Density-matrix bounds for HCPH as it twists about C–P, (5e, 5o)

The model geometry is planar Cs, with these bond lengths in Å: C–P 1.63; C–H1 1.09; P–H2 1.44. Angles: H1–C–P 140°, H2–P–C 99°. Dihedral: H1–C–P–H2 180°. From there the two halves turn rigidly about C–P, until the dihedral H1–C–P–H2 is θ = 0°, 30°, 60°, 90°, 120°, 150° and 180°. At each point H is the Coulomb Hamiltonian of 5 electrons in the 5 natural orbitals of a doublet CASSCF/cc-pVDZ solution, with 9 inner orbitals kept full. This finite model is defined by its integrals in double precision, and its lower bounds say nothing about the continuum.

Orbitals at 180° (main atomic weights):
1: σ(C–P); P 3p 41%, C 2p 29%
2: π(C–P); P 3p 51%, C 2p 48%
3: on C; C 2p 82%, C 2s 9%
4: π*(C–P); C 2p 52%, P 3p 48%
5: σ*(C–P); P 3p 42%, C 2s 21%, C 2p 19%

E(θ) is H's lowest doublet eigenvalue, in millihartree (mEh) from −379.664 hartree. The correlation energy will mean its depth below Φ, the high-spin determinant of these orbitals with most weight in that state. How do the lower bounds hold up along this path, and what do they prove about its shape?

Energy bounds are rounded outwards (lower ones down, upper ones up). The gaps and percentages that follow come from the printed numbers.

⟨H⟩ is linear in the one- and two-electron density matrices (the moments), so its minimum under conditions that every state obeys is a lower bound, here certified in interval arithmetic. The minimizing moments are called the optimum. With annihilators a, occupations n = a†a and their total N, ⟨B†B⟩ ≥ 0 for any linear combination B of monomials aa (D), a†a† (Q) or a†a (G). For aaa (T1) or a†aa (T2), the three-electron terms cancel in ⟨B†B + BB†⟩ ≥ 0. With S_z = S = 1/2, the sum rules are ⟨X(N↑ − 3)⟩ = ⟨X(N↓ − 2)⟩ = ⟨XS₊⟩ = 0 for X = 1 or a†a.

Full CI gives the trial state Ψ, which is numerically exact, so the gaps below are the lower bounds' own slack.
θ | natural occupations | weight of Φ | correlation energy | E ≤
0° | 1.98 1.90 1.00 0.11 0.02 | 0.93 | 55.9 | −53.065
30° | 1.98 1.89 1.00 0.11 0.02 | 0.93 | 56.8 | −50.118
60° | 1.98 1.88 1.00 0.12 0.02 | 0.92 | 59.3 | −42.626
90° | 1.98 1.86 1.00 0.14 0.02 | 0.91 | 61.6 | −36.793
120° | 1.98 1.87 1.00 0.13 0.02 | 0.92 | 59.2 | −41.652
150° | 1.98 1.89 1.00 0.11 0.02 | 0.93 | 56.4 | −51.001
180° | 1.98 1.90 1.00 0.10 0.02 | 0.93 | 55.5 | −55.063

Lower bounds, with each gap as a share of the correlation energy:
θ | DQ | DQG | DQG+T1 | DQG+T1+T2
0° | −151.1 (175%) | −55.15 (3.7%) | −53.577 (0.92%) | −53.113 (0.086%)
30° | −147.8 (172%) | −52.28 (3.8%) | −50.629 (0.90%) | −50.164 (0.081%)
60° | −139.0 (163%) | −45.00 (4.0%) | −43.132 (0.85%) | −42.663 (0.062%)
90° | −131.2 (153%) | −39.30 (4.1%) | −37.281 (0.79%) | −36.822 (0.047%)
120° | −137.0 (161%) | −44.02 (4.0%) | −42.158 (0.85%) | −41.686 (0.057%)
150° | −148.4 (173%) | −53.15 (3.8%) | −51.513 (0.91%) | −51.040 (0.069%)
180° | −153.2 (177%) | −57.12 (3.7%) | −55.579 (0.93%) | −55.103 (0.072%)
mean seconds | 0.2 | 0.4 | 0.6 | 2.8

Next is the DQG optimum, uncertified. An eigenvalue is the least value of a condition's mean square over B with coefficients of norm 1 (– if above −10⁻⁵).
θ | DQG gap | largest difference from Ψ's occupations | T1 eigenvalue | T2 eigenvalue | gap closed by T1
0° | 2.085 | 0.0067 | −0.0037 | −0.0052 | 75%
30° | 2.162 | 0.0069 | −0.0038 | −0.0055 | 76%
60° | 2.374 | 0.0074 | −0.0041 | −0.0058 | 79%
90° | 2.507 | 0.0080 | −0.0043 | −0.0062 | 81%
120° | 2.368 | 0.0078 | −0.0039 | −0.0057 | 79%
150° | 2.149 | 0.0070 | −0.0035 | −0.0053 | 76%
180° | 2.057 | 0.0067 | −0.0034 | −0.0052 | 75%

At 90°, where the DQG gap is largest in mEh, Ψ has the leading weights |22100⟩ 0.909, |20120⟩ 0.054, |21110⟩ 0.021 (digits are occupations of that point's natural orbitals, in order). The DQG optimum violates T2, for example on orbitals 1 [σ(C–P)], 3 [C 2p] and 5 [σ*(C–P)]. Take B₁ = a†₃↑a₁↓a₁↑ and B₂ = a†₃↓a₅↓a₁↓ (braces are anticommutators).
rounded mean of | Ψ | DQG
{B₁†, B₁} = n₁↑n₁↓(1−n₃↑) + (1−n₁↑)(1−n₁↓)n₃↑ = n₃↑ + n₁↑n₁↓ − n₁↑n₃↑ − n₁↓n₃↑ | 0.0184 | 0.0182
{B₂†, B₂} = n₁↓(1−n₃↓)n₅↓ + (1−n₁↓)n₃↓(1−n₅↓) | 0.0024 | 0.0011
{B₁†, B₂} = −[n₁↓ + (1−n₁↓)]a†₁↑a†₃↓a₅↓a₃↑ = −a†₁↑a†₃↓a₅↓a₃↑ | −0.0052 | −0.0069
In the last column the cross term's size exceeds the Cauchy–Schwarz limit √(0.0182×0.0011) = 0.0045. For B = B₁ + 2B₂, ⟨B†B + BB†⟩ = 0.0182 + 4×0.0011 − 4×0.0069 = −0.0050, against 0.0072 in Ψ. Alone, this 2×2 block gives E ≥ −39.22, closing 3.2% of the gap.

That optimum also violates T1, for example on orbitals 1 [σ(C–P)], 3 [C 2p] and 5 [σ*(C–P)]. Take B₁ = a₅↓a₅↑a₃↑ and B₂ = a₅↑a₃↓a₁↑.
rounded mean of | Ψ | DQG
{B₁†, B₁} = n₃↑n₅↑n₅↓ + (1−n₃↑)(1−n₅↑)(1−n₅↓) = 1 − n₃↑ − n₅↑ − n₅↓ + n₃↑n₅↑ + n₃↑n₅↓ + n₅↑n₅↓ | 0.0184 | 0.0190
{B₂†, B₂} = n₁↑n₃↓n₅↑ + (1−n₁↑)(1−n₃↓)(1−n₅↑) | 0.0023 | 0.0009
{B₁†, B₂} = −[n₅↑ + (1−n₅↑)]a†₃↑a†₅↓a₃↓a₁↑ = −a†₃↑a†₅↓a₃↓a₁↑ | −0.0052 | −0.0069
In the last column the cross term's size exceeds the Cauchy–Schwarz limit √(0.0190×0.0009) = 0.0041. For B = B₁ + 2B₂, ⟨B†B + BB†⟩ = 0.0190 + 4×0.0009 − 4×0.0069 = −0.0050, against 0.0068 in Ψ. Alone, this 2×2 block gives E ≥ −39.24, closing 2.4% of the gap.

At 180°, Ψ has the leading weights |22100⟩ 0.930, |20120⟩ 0.037, |21110⟩ 0.014. The DQG optimum violates T1, for example on orbitals 1 [σ(C–P)], 2 [π(C–P)], 4 [π*(C–P)] and 5 [σ*(C–P)]. Take B₁ = a₅↑a₄↓a₁↓ and B₂ = a₄↓a₄↑a₂↓.
rounded mean of | Ψ | DQG
{B₁†, B₁} = n₁↓n₄↓n₅↑ + (1−n₁↓)(1−n₄↓)(1−n₅↑) = 1 − n₁↓ − n₄↓ − n₅↑ + n₁↓n₄↓ + n₁↓n₅↑ + n₄↓n₅↑ | 0.0080 | 0.0078
{B₂†, B₂} = n₂↓n₄↑n₄↓ + (1−n₂↓)(1−n₄↑)(1−n₄↓) | 0.0008 | −0.0002
{B₁†, B₂} = −[n₄↓ + (1−n₄↓)]a†₁↓a†₅↑a₄↑a₂↓ = −a†₁↓a†₅↑a₄↑a₂↓ | −0.0021 | −0.0029
The last column's −0.0002 for B₂ is already impossible, and the cross term makes it worse. For B = B₁ + 2B₂, ⟨B†B + BB†⟩ = 0.0078 − 4×0.0002 − 4×0.0029 = −0.0046, against 0.0028 in Ψ. Alone, this 2×2 block gives E ≥ −57.10, closing 1.0% of the gap.

That optimum also violates T2, for example on orbitals 1 [σ(C–P)], 2 [π(C–P)], 3 [on C], 4 [π*(C–P)] and 5 [σ*(C–P)]. Take B₁ = a†₂↑a₅↓a₃↓, B₂ = a†₅↑a₅↓a₂↓ and B₃ = a†₄↑a₅↓a₁↓.
rounded mean of | Ψ | DQG
{B₁†, B₁} = (1−n₂↑)n₃↓n₅↓ + n₂↑(1−n₃↓)(1−n₅↓) = n₂↑ − n₂↑n₃↓ − n₂↑n₅↓ + n₃↓n₅↓ | 0.9366 | 0.9340
{B₂†, B₂} = n₂↓(1−n₅↑)n₅↓ + (1−n₂↓)n₅↑(1−n₅↓) | 0.0074 | 0.0072
{B₃†, B₃} = n₁↓(1−n₄↑)n₅↓ + (1−n₁↓)n₄↑(1−n₅↓) | 0.0016 | 0.0009
{B₁†, B₂} = [n₅↓ + (1−n₅↓)]a†₃↓a†₅↑a₂↓a₂↑ = a†₃↓a†₅↑a₂↓a₂↑ | 0.0035 | 0.0000
{B₁†, B₃} = −[n₅↓ + (1−n₅↓)]a†₃↓a†₄↑a₂↑a₁↓ = −a†₃↓a†₄↑a₂↑a₁↓ | −0.0255 | −0.0306
{B₂†, B₃} = −[n₅↓ + (1−n₅↓)]a†₂↓a†₄↑a₅↑a₁↓ = −a†₂↓a†₄↑a₅↑a₁↓ | −0.0021 | −0.0029
For B = B₁ + 6B₂ + 18B₃, the last column gives ⟨B†B + BB†⟩ = 0.9340 + 36×0.0072 + 324×0.0009 + 12×0.0000 − 36×0.0306 − 216×0.0029 = −0.2432, against 0.3918 in Ψ. Alone, this 3×3 block gives E ≥ −57.10, closing 1.0% of the gap.

One point's lower bound and another's upper bound enclose E(90°) − E(180°), which the trial energies put at 18.27.
conditions | at least | at most | width over that
DQG | −39.30 − (−55.063) = 15.763 | −36.793 − (−57.12) = 20.327 | 25%
DQG+T1 | −37.281 − (−55.063) = 17.782 | −36.793 − (−55.579) = 18.786 | 5.5%
DQG+T1+T2 | −36.822 − (−55.063) = 18.241 | −36.793 − (−55.103) = 18.31 | 0.38%
DQG+T1 proves that 180° is the lowest of these points in this orbital space, whereas DQG cannot rule out 0°.